Local energies of the spin-½ Ising asymmetric sawtooth chain with a field along x

Each cell n ∈ ℤ has spins aₙ and bₙ of length ½ (ħ = 1), and

H = Σₙ [aᶻₙbᶻₙ + 0.25 bᶻₙaᶻₙ₊₁ − 0.5 (aᶻₙaᶻₙ₊₁ + aˣₙ + bˣₙ)].

Bound the ground-state energy per cell, e, by Barta's inequality with Jastrow functions.

Bounds are rounded outwards (lower ones down, upper ones and ⟨H⟩ up). Gaps come from the printed bounds.

No off-diagonal element in the z basis is positive. The ground state is then nonnegative, so for any ψ > 0, e is an average of the local energy Hψ/ψ per cell over configurations, and at least its minimum. A pattern lists the sites in the order a₁, b₁, a₂, … and repeats.

For ψ = 1 the local energy is −0.3125 on ↑↑, −0.9375 on ↑↓, −0.625 on ↑↑↑↓, −0.375 on ↑↑↓↑, −35/48 on ↑↑↑↓↑↓ and −0.6875 on ↑↓↑↓↓↑, and a search of all patterns finds nothing lower than −0.9375.

For ψ = Πₙ u^(2 (aᶻₙbᶻₙ + bᶻₙaᶻₙ₊₁)), lowering aᶻₙ multiplies ψ by u^(−2bᶻₙ₋₁ − 2bᶻₙ); lowering bᶻₙ, by u^(−2aᶻₙ − 2aᶻₙ₊₁) (with the values before the move).

pattern | local energy | at u = 3/4
↑↑ | 0.1875 − 0.5u⁻² | −0.7014
↑↓ | −0.4375 − 0.5u² | −0.71875
↑↑↑↓ | −0.375 − 0.125(u⁻² + u²) | −0.6675
↑↑↓↑ | −0.125 − 0.125(u⁻² + u²) | −0.4175
↑↑↑↓↑↓ | −19/48 − (1/12)u⁻² − 0.25u² | −0.6846

Each piece of the local energy depends on at most three consecutive spins, so a configuration is a path through overlapping words, and the lowest is a cycle. The table shows a few, including the lowest from a search of them all, the pattern ↑↓, so e ≥ −0.71875.

For ψ = Πₙ u^(2 aᶻₙbᶻₙ) v^(2 aᶻₙaᶻₙ₊₁) w^(2 bᶻₙaᶻₙ₊₁) t^(2 bᶻₙbᶻₙ₊₁), lowering aᶻₙ multiplies ψ by u^(−2bᶻₙ) v^(−2aᶻₙ₋₁ − 2aᶻₙ₊₁) w^(−2bᶻₙ₋₁); lowering bᶻₙ, by u^(−2aᶻₙ) w^(−2aᶻₙ₊₁) t^(−2bᶻₙ₋₁ − 2bᶻₙ₊₁).

pattern | local energy | at u = 2/3, v = 5/4, w = 11/14, t = 16/15
↑↑ | 0.1875 − 0.25(u⁻¹v⁻²w⁻¹ + u⁻¹w⁻¹t⁻²) | −0.5374
↑↓ | −0.4375 − 0.25(uv⁻²w + uwt⁻²) | −0.636404
↑↑↑↓ | −0.125 − 0.125(u⁻¹v⁻²w + u⁻¹w⁻¹t² + uv⁻²w⁻¹ + uwt²) | −0.6332
↑↑↓↑ | 0.125 − 0.125(u⁻¹wt⁻² + u⁻¹v²w⁻¹ + uw⁻¹t⁻² + uv²w) | −0.5729
↑↓↓↑ | −0.0625 − 0.25(uw⁻¹t² + uv²w⁻¹) | −0.6353
↑↑↑↓↑↓ | −11/48 − (1/12)(u⁻¹v⁻²w + u⁻¹w⁻¹t² + uv⁻²w⁻¹ + uv⁻²w) − (1/6)uw | −0.6335
↑↑↑↓↓↓ | 7/48 − (1/12)(u⁻¹w⁻¹t² + u⁻¹v²w⁻¹) − (1/6)(u⁻¹w + uw⁻¹) | −0.6216
↑↑↑↓↓↓↓↑ | 0.0625 − 0.25(u⁻¹w⁻¹ + uw⁻¹) | −0.6269

With words of five spins, the search finds no cycle below the pattern ↑↓, so e ≥ −0.6365.

A matrix-product state of bond dimension 32 gives e ≤ −0.5999. Each row below optimizes one factor for every product of z components of its type and of even degree. Distances count places in the order above. The factors printed above were simplified, so a row of the same type can do better. A gap is the distance to −0.5999 as a fraction of |e| ≈ 0.5999.

products | factors | e ≥ | gap | some lowest patterns | ⟨H⟩ in ψ | time
pairs, distance ≤ 1 | 2 | −0.715 | 19% | ↑↑, ↑↓ | −0.558 | 0.01 s
pairs, distance ≤ 2 | 4 | −0.633 | 5.5% | ↑↓, ↑↓↓↑, ↓↑↓↓ | −0.5920 | 0.01 s
pairs, distance ≤ 3 | 6 | −0.626 | 4.4% | ↑↓, ↓↑, ↑↓↓↑ | −0.5951 | 0.02 s
pairs, distance ≤ 4 | 8 | −0.621 | 3.5% | ↑↑, ↑↓, ↓↑ | −0.5956 | 0.05 s
pairs, distance ≤ 5 | 10 | −0.619 | 3.2% | ↑↓, ↓↑, ↑↑↓↑↑↓ | −0.5955 | 0.2 s
pairs, distance ≤ 6 | 12 | −0.618 | 3.0% | ↑↓, ↓↑, ↓↓ | not computed | 0.3 s
degree ≤ 4, distance ≤ 3 | 8 | −0.622 | 3.7% | ↑↑, ↑↓, ↓↑ | −0.5956 | 0.03 s
degree ≤ 4, distance ≤ 4 | 16 | −0.612 | 2.0% | ↑↓, ↓↑, ↑↓↓↑ | −0.5980 | 0.08 s

So local energies and that state give −0.612 ≤ e ≤ −0.5999. The lower bound comes from the optimized factors of the row “degree ≤ 4, distance ≤ 4”, by a separate certificate that is not printed. For comparison, locally translation-invariant density matrices on seven spins give e ≥ −0.6052 (0.3 s), a gap of 0.0053, which is 2.3 times narrower than the 0.0121 of local energies. Altogether, with those density matrices, −0.6052 ≤ e ≤ −0.5999.